Weighted Anderson clusters for the spin-1 Heisenberg two-leg ladder

Each cell n ∈ ℤ has spins aₙ and bₙ of length 1 (ħ = 1), and

H = Σₙ [aₙ·aₙ₊₁ + bₙ·bₙ₊₁ + 0.5 aₙ·bₙ].

Bound the ground-state energy per cell, e, by sharing each coupling among its copies in a finite cluster, equally and then optimally.

Gaps and percentage ranges come from the printed, rounded bounds, and the ranges are rounded outwards (lower ends down, upper ends up).

If the translates of K add up to H, then e is at least K's lowest level. All bounds are verified and rounded outwards. On the consecutive sites a₁, b₁, a₂, b₂ (written a₁…b₂), equal shares give

K = a₁·a₂ + b₁·b₂ + (1/4) (a₁·b₁ + a₂·b₂).

For total spin 0, with a₁ + b₁ of length 0, 1 or 2, the matrix is [[−1, −4√3/3, 0], [−4√3/3, −3/2, −√15/3], [0, −√15/3, −5/2]]. The sectors of K begin at −4.175 for total spin 0 (3 multiplets), −3.380 for 1 (6), −2.045 for 2 (6), 0 for 3 (3) and 2.5 for 4 (1). The lowest is a root of 4λ³ + 20λ² + 3λ − 45. So e ≥ −4.175.

On a₁…b₃, equal shares give

K = (1/2) (a₁·a₂ + a₂·a₃ + b₁·b₂ + b₂·b₃) + (1/6) (a₁·b₁ + a₂·b₂ + a₃·b₃).

The lowest sectors of K begin at −3.5215 for total spin 0 (15 multiplets), −3.336 for 1 (36), −2.947 for 2 (40) and −2.093 for 3 (29). So e ≥ −3.522.

The lowest multiplet has ⟨a₁·b₁⟩ = −1.33, ⟨a₂·b₂⟩ = −0.82 and ⟨a₃·b₃⟩ = −1.33. To first order, moving part of a positive coupling to a copy with a higher mean raises the level. Optimizing and rounding gives

K = 0.5 a₁·a₂ + 0.5 a₂·a₃ + 0.5 b₁·b₂ + 0.5 b₂·b₃ + 0.6 a₂·b₂ − 0.1 a₃·b₃.

The lowest sectors of K begin at −3.384 for total spin 0, −3.348 for 1, −3.233 for 2 and −2.787 for 3. So e ≥ −3.384.

Matrix-product states of bond dimension χ give e ≤ −2.805 (χ = 2), −3.098 (χ = 4), −3.129 (χ = 8), −3.153 (χ = 16), −3.158 (χ = 32) and −3.160 (χ = 48). For 8 of the 12 clusters tried, picked by their results, the table has the lower bound with equal shares, that level's total spin, and the bound with optimized shares. A gap is the distance to −3.160 as a fraction of |e| ≈ 3.160.

cluster | spins | states | equal shares | total spin | gap | optimized | gap | time
a₁…b₂ | 4 | 81 | −4.175 | 0 | 32% | −4.175 | 32% | 0.01 s
a₁…a₃ | 5 | 243 | −3.712 | 1 | 17% | −3.705 | 17% | 0.02 s
b₁…a₄ | 6 | 729 | −3.363 | 2 | 6.4% | −3.362 | 6.4% | 0.04 s
a₁…a₄ | 7 | 2187 | −3.402 | 1 | 7.7% | −3.331 | 5.4% | 0.1 s
a₁…b₄ | 8 | 6561 | −3.431 | 0 | 8.6% | −3.308 | 4.7% | 0.4 s
b₁…a₅ | 8 | 6561 | −3.398 | 0 | 7.5% | −3.327 | 5.3% | 0.3 s
a₁…a₅ | 9 | 19683 | −3.342 | 1 | 5.8% | −3.268 | 3.4% | 1 s
b₁…b₅ | 9 | 19683 | −3.342 | 1 | 5.8% | −3.268 | 3.4% | 0.9 s

So −3.268 ≤ e ≤ −3.160. The lower bound comes from the row b₁…b₅, whose shares are listed below. Optimized, a₁…a₄ already beats the −3.342 of nine spins with equal shares. On a₁…a₄ optimizing gains 0.071. With the rest kept equal, reweighting aₙ·aₙ₊₁ and bₙ·bₙ₊₁ alone recovers 24% of the unrounded gain; aₙ·bₙ alone, 52% (separate gains need not add up).

On b₁…b₅, the rounded shares below, listed from left to right, prove e ≥ −3.268. At the optimum, some state of the lowest level gives all copies of a term one mean. The means are uncertified.

term | copies' means at equal shares | new shares | common mean at the optimum | trial state
aₙ·aₙ₊₁ | −1.55, −1.22, −1.54 | 0.29, 0.49, 0.22 | −1.398 | −1.318
bₙ·bₙ₊₁ | −1.52, −1.26, −1.31, −1.49 | 0.12, 0.32, 0.38, 0.18 | −1.357 | −1.318
aₙ·bₙ | −0.98, −0.95, −0.93, −1.23 | 0.05, 0.26, 0.21, −0.02 | −1.024 | −1.048

The classical energy is −2.5, so fluctuations deepen it by 26.4 to 30.8%. Linear spin-wave theory gives −3.1170, above [−3.268, −3.160].

With coupling J on aₙ·bₙ, the cluster a₁…b₃ has these rounded best shares. The upper bounds use χ ≤ 16.

J | equal-share bound | shares of aₙ·aₙ₊₁ | bₙ·bₙ₊₁ | aₙ·bₙ | e ≥ | e ≤
0.25 | −3.246 | 0.5, 0.5 | 0.5, 0.5 | −0.1, 0.45, −0.1 | −3.118 | −2.915
0.75 | −3.824 | 0.4, 0.6 | 0.4, 0.6 | −0.1, 0.85, 0 | −3.687 | −3.435
1 | −4.147 | 0.5, 0.5 | 0.5, 0.5 | 0, 1, 0 | −4 | −3.750
1.5 | −4.850 | 0.5, 0.5 | 0.5, 0.5 | 0.25, 1.25, 0 | −4.709 | −4.450